A local average in the lattice gas with at most two particles to a bond on the medial martini lattice

The infinite medial martini lattice has sites A to F in each cell (x,y). The bonds are A–B, A–C, A–E(1,−1), A–F(0,−1), B–C, B–D, B–E, C–D, C–F, D–E, D–F, E–F(−1,0) and their translates, where a bare letter means cell 0. Each site holds n = 0 to 2 particles, and cᵢⱼ is 1 if nᵢ + nⱼ > 2 and otherwise 0. The Boltzmann weight has a factor (1 − cᵢⱼ) for each bond. Bound ⟨nᵢ⟩ on site C, averaged over the lattice's symmetries, in any periodic Gibbs state.

Bounds are rounded outwards (lower ones down, upper ones up), and the gaps between them come from the printed numbers.

Averaging over lattice symmetries keeps a state Gibbs. In a Gibbs state any finite set of free sites has Boltzmann probabilities given its boundary (the Dobrushin–Lanford–Ruelle equations), but the boundary's distribution is unknown. So any quantity's average lies between its least and greatest conditional mean, and terms that average to zero by symmetry may be added to it first. The tables give these conditional means, with one boundary state for each distinct row of means, and in each ⟨X⟩ is the wanted average. Boundary states that break an exclusion, or leave the free sites no allowed state, cannot occur and are left out.

Let site 0 = B be free, with the boundary 1 = A, 2 = C, 3 = D, 4 = E. Take X = n₀, Y = n₀², V = (n₂² + n₃²)/2 and W = (n₂ + n₃)/2. By symmetry ⟨Y⟩ = ⟨V⟩ and ⟨X⟩ = ⟨W⟩.
boundary | odds 0:1:2 | X | Y | V | W | X + (Y − V) − 2(X − W) | X − (3/7)(Y − V) + (2/7)(X − W)
0000 | 1:1:1 | 1 | 5/3 | 0 | 0 | 0.667 | 4/7
0001 | 1:1:0 | 1/2 | 1/2 | 0 | 0 | 0 | 0.429
0002 | 1:0:0 | 0 | 0 | 0 | 0 | 0 | 0
0010 | 1:1:0 | 1/2 | 1/2 | 1/2 | 1/2 | 0.500 | 0.500
0020 | 1:0:0 | 0 | 0 | 2 | 1 | 0 | 4/7
0102 | 1:0:0 | 0 | 0 | 1/2 | 1/2 | 0.500 | 0.071
0110 | 1:1:0 | 1/2 | 1/2 | 1 | 1 | 1.000 | 4/7
X + (Y − V) − 2(X − W) is least at 0001, 0002 and 0020, so ⟨X⟩ ≥ 0. X − (3/7)(Y − V) + (2/7)(X − W) is greatest at 0000, 0020 and 0110, so ⟨X⟩ ≤ 4/7.

Let sites 0 = A, 1 = B and 2 = C be free, with the boundary 3 = E(1,−1), 4 = F(0,−1), 5 = D, 6 = E, 7 = F. Take X = (n₁ + n₂)/2, Y = (n₃ + n₄)/2, V = (n₆ + n₇)/2 and W = n₅. By symmetry ⟨Y⟩ = ⟨V⟩ and ⟨X⟩ = ⟨W⟩.
boundary | odds 000:001:002:010:011:020:100:101:110:111:200 | X | Y | V | W | X − (3/13)(Y − V) − (3/13)(X − W) | X − (1/9)(Y − V)
00000 | 1:1:1:1:1:1:1:1:1:1:1 | 6/11 | 0 | 0 | 0 | 0.420 | 0.545
00001 | 1:1:0:1:1:1:1:1:1:1:1 | 1/2 | 0 | 1/2 | 0 | 0.500 | 5/9
00002 | 1:0:0:1:0:1:1:0:1:0:1 | 1/3 | 0 | 1 | 0 | 0.487 | 0.444
00011 | 1:1:0:1:1:0:1:1:1:1:1 | 4/9 | 0 | 1 | 0 | 0.573 | 5/9
00012 | 1:0:0:1:0:0:1:0:1:0:1 | 1/5 | 0 | 3/2 | 0 | 0.500 | 0.367
00022 | 1:0:0:0:0:0:1:0:0:0:1 | 0 | 0 | 2 | 0 | 0.462 | 0.222
00100 | 1:1:0:1:1:0:1:1:1:1:1 | 4/9 | 0 | 0 | 1 | 0.573 | 0.444
00101 | 1:1:0:1:1:0:1:1:1:1:1 | 4/9 | 0 | 1/2 | 1 | 0.688 | 0.500
00111 | 1:1:0:1:1:0:1:1:1:1:1 | 4/9 | 0 | 1 | 1 | 0.803 | 5/9
00200 | 1:0:0:0:0:0:1:0:0:0:1 | 0 | 0 | 0 | 2 | 0.462 | 0
01000 | 1:1:1:1:1:1:1:1:1:1:0 | 3/5 | 1/2 | 0 | 0 | 0.346 | 0.544
01001 | 1:1:0:1:1:1:1:1:1:1:0 | 5/9 | 1/2 | 1/2 | 0 | 0.427 | 5/9
01002 | 1:0:0:1:0:1:1:0:1:0:0 | 2/5 | 1/2 | 1 | 0 | 0.423 | 0.456
01011 | 1:1:0:1:1:0:1:1:1:1:0 | 1/2 | 1/2 | 1 | 0 | 0.500 | 5/9
01012 | 1:0:0:1:0:0:1:0:1:0:0 | 1/4 | 1/2 | 3/2 | 0 | 0.423 | 0.361
01022 | 1:0:0:0:0:0:1:0:0:0:0 | 0 | 1/2 | 2 | 0 | 0.346 | 0.167
01100 | 1:1:0:1:1:0:1:1:1:1:0 | 1/2 | 1/2 | 0 | 1 | 0.500 | 0.444
01101 | 1:1:0:1:1:0:1:1:1:1:0 | 1/2 | 1/2 | 1/2 | 1 | 0.615 | 0.500
01111 | 1:1:0:1:1:0:1:1:1:1:0 | 1/2 | 1/2 | 1 | 1 | 0.731 | 5/9
01200 | 1:0:0:0:0:0:1:0:0:0:0 | 0 | 1/2 | 0 | 2 | 0.346 | −0.056
02000 | 1:1:1:1:1:1:0:0:0:0:0 | 2/3 | 1 | 0 | 0 | 0.282 | 5/9
02001 | 1:1:0:1:1:1:0:0:0:0:0 | 3/5 | 1 | 1/2 | 0 | 0.346 | 0.544
02002 | 1:0:0:1:0:1:0:0:0:0:0 | 1/2 | 1 | 1 | 0 | 0.385 | 0.500
02012 | 1:0:0:1:0:0:0:0:0:0:0 | 1/4 | 1 | 3/2 | 0 | 0.308 | 0.306
02022 | 1:0:0:0:0:0:0:0:0:0:0 | 0 | 1 | 2 | 0 | 3/13 | 0.111
02100 | 1:1:0:1:1:0:0:0:0:0:0 | 1/2 | 1 | 0 | 1 | 0.385 | 0.389
02101 | 1:1:0:1:1:0:0:0:0:0:0 | 1/2 | 1 | 1/2 | 1 | 0.500 | 0.444
02111 | 1:1:0:1:1:0:0:0:0:0:0 | 1/2 | 1 | 1 | 1 | 0.615 | 0.500
02200 | 1:0:0:0:0:0:0:0:0:0:0 | 0 | 1 | 0 | 2 | 3/13 | −0.111
11000 | 1:1:1:1:1:1:1:1:1:1:0 | 3/5 | 1 | 0 | 0 | 3/13 | 0.489
11001 | 1:1:0:1:1:1:1:1:1:1:0 | 5/9 | 1 | 1/2 | 0 | 0.312 | 0.500
11002 | 1:0:0:1:0:1:1:0:1:0:0 | 2/5 | 1 | 1 | 0 | 0.308 | 0.400
X − (3/13)(Y − V) − (3/13)(X − W) is least at 02022, 02200 and 11000, so ⟨X⟩ ≥ 3/13. X − (1/9)(Y − V) is greatest at 00001, 00011 and five other rows, so ⟨X⟩ ≤ 5/9.

Using every such identity gives a linear program for the boundary states' probabilities. Each row below adds one set of free sites, which replaces any that it contains. Gaps are relative to |⟨nᵢ⟩|, which is 0.487 at the last row's midpoint.
region added | unknowns | ⟨nᵢ⟩ ≥ | ⟨nᵢ⟩ ≤ | gap | time
each single site | 38 | 0.409 | 0.546 | 28% | <0.01 s
B, C | 50 | 0.409 | 0.527 | 24% | <0.01 s
A, B | 114 | 0.481 | 0.495 | 2.9% | 0.02 s
E(1,−1), A | 177 | 0.483 | 0.494 | 2.3% | 0.03 s
B, C, D | 157 | 0.483 | 0.494 | 2.3% | 0.02 s
A, B, C | 121 | 0.4853 | 0.4937 | 1.7% | 0.02 s
A, B, C, D | 93 | 0.4853 | 0.4937 | 1.7% | 0.01 s
A, B, C, D, E | 126 | 0.4858 | 0.4882 | 0.49% | 0.03 s
B(0,−1), C(0,−1), D(0,−1), F(0,−1), A, B | 441 | 0.48657 | 0.48705 | 0.099% | 0.6 s
B(0,−1), C(0,−1), D(0,−1), F(0,−1), A, B, C | 441 | 0.48667 | 0.48698 | 0.064% | 0.7 s

In row 8, the range is [0.3749, 1.0001] from one region and its own symmetries alone, [0.4624, 0.5090] with identities between single sites and [0.4842, 0.4885] with those between pairs. The largest shifts, in total variation, that each neighbour alone can cause in a site's distribution sum to as much as 4×2/3 ≈ 2.67, so Dobrushin's criterion does not apply. With an added weight w^(nᵢ) for each site, row 8 gives [0.4389, 0.4403] at w = 4/5, [0.4576, 0.4593] at w = 7/8, [0.5146, 0.5176] at w = 8/7 and [0.5342, 0.5376] at w = 5/4.